Proving the ground-state spin of a six-site cluster with 10 bonds as a hopping varies

The six sites have one orbital each, and the 10 bonds are 1–2–3–4–5–6, 1–4, 1–5, 2–4, 2–5 and 3–5. The Hamiltonian is H = −t Σ hᵢⱼ + U Σ nᵢ↑nᵢ↓, where hᵢⱼ = Σσ (c†ᵢσ cⱼσ + h.c.) hops along a bond. Here t = −1 and U = 4, so energies are in units of |t|.

Let H(λ) be this Hamiltonian with the hopping on 5–6 multiplied by λ. E(S) is the finite model's lowest energy with four electrons and total spin S. Which spin is lowest at each point of 1 ≤ λ ≤ 2.4?

Lower bounds are rounded down, intervals where the spin is proved are rounded inwards, and those that contain a crossing outwards. Percentages come from the printed intervals.

Values on a grid prove nothing in between, but each E is a minimum of functions linear in λ, and so is concave. It therefore lies above the chord through any two lower bounds, between their points, and below the straight line ⟨H(λ)⟩ of any one trial state, whose slope is that state's hopping energy on the scaled bonds per unit λ. The lower bounds below come from verified Cholesky factorizations (the numbers of multiplets are 105 for S = 0 and 105 for S = 1; 0.08 s in all), and the lines from the lowest state at each point, rounded upwards.

λ | E(0) ≥ | line above E(0) | E(1) ≥ | line above E(1) | other spins ≥
1 | −4.7401 | −3.4422 − 1.2978λ | −4.8699 | −3.8164 − 1.0533λ | −4.1513
1.5 | −5.4299 | −3.2486 − 1.4541λ | −5.4527 | −3.533 − 1.2796λ | −4.5624
1.65 | −5.6510 | −3.1873 − 1.4931λ | −5.6497 | −3.428 − 1.3463λ | −4.6920
1.8 | −5.8777 | −3.1255 − 1.5289λ | −5.8564 | −3.3203 − 1.4088λ | −4.8235
2.4 | −6.8320 | −2.883 − 1.6454λ | −6.7636 | −2.9253 − 1.5992λ | −5.3638

The lines above E(0) from λ = 1.8 and 2.4 meet at λ ≈ 2.08155, at a height of −6.3080. The nearest rival chord, under E(1), is at −6.2821 there and clears both ends too, so S = 0 on that whole interval. Between λ = 1.5 and 1.65, the chord under E(0) minus the line −3.533 − 1.2796λ above E(1) goes from 0.0225 to −0.00666, which gives S = 1 from 1.5 up to 1.615. Between λ = 1.65 and 1.5, the chord under E(1) minus the line −3.1873 − 1.4931λ above E(0) goes from 0.001215 to −0.02575, which gives S = 0 from 1.65 down to 1.6433. The points were chosen one at a time, each near the middle of a long stretch that was still open. Using every interval's chords and the lines from its two ends, they decide this much:

point added | proved | share of the range left open
1 and 2.4 | S = 1 on (1, 1.29); S = 0 on (2.17, 2.4) | 63%
1.8 | S = 1 on (1, 1.35); S = 0 on (1.73, 2.4) | 27%
1.5 | S = 1 on (1, 1.6); S = 0 on (1.69, 2.4) | 6.4%
1.65 | S = 1 on (1, 1.6374); S = 0 on (1.6433, 2.4) | 0.42%

The triplet and the singlet cross somewhere in 1.6374 ≤ λ ≤ 1.6433. At λ = 1.65 their lines' slopes are −1.3463 and −1.4931, so raising λ favours the singlet.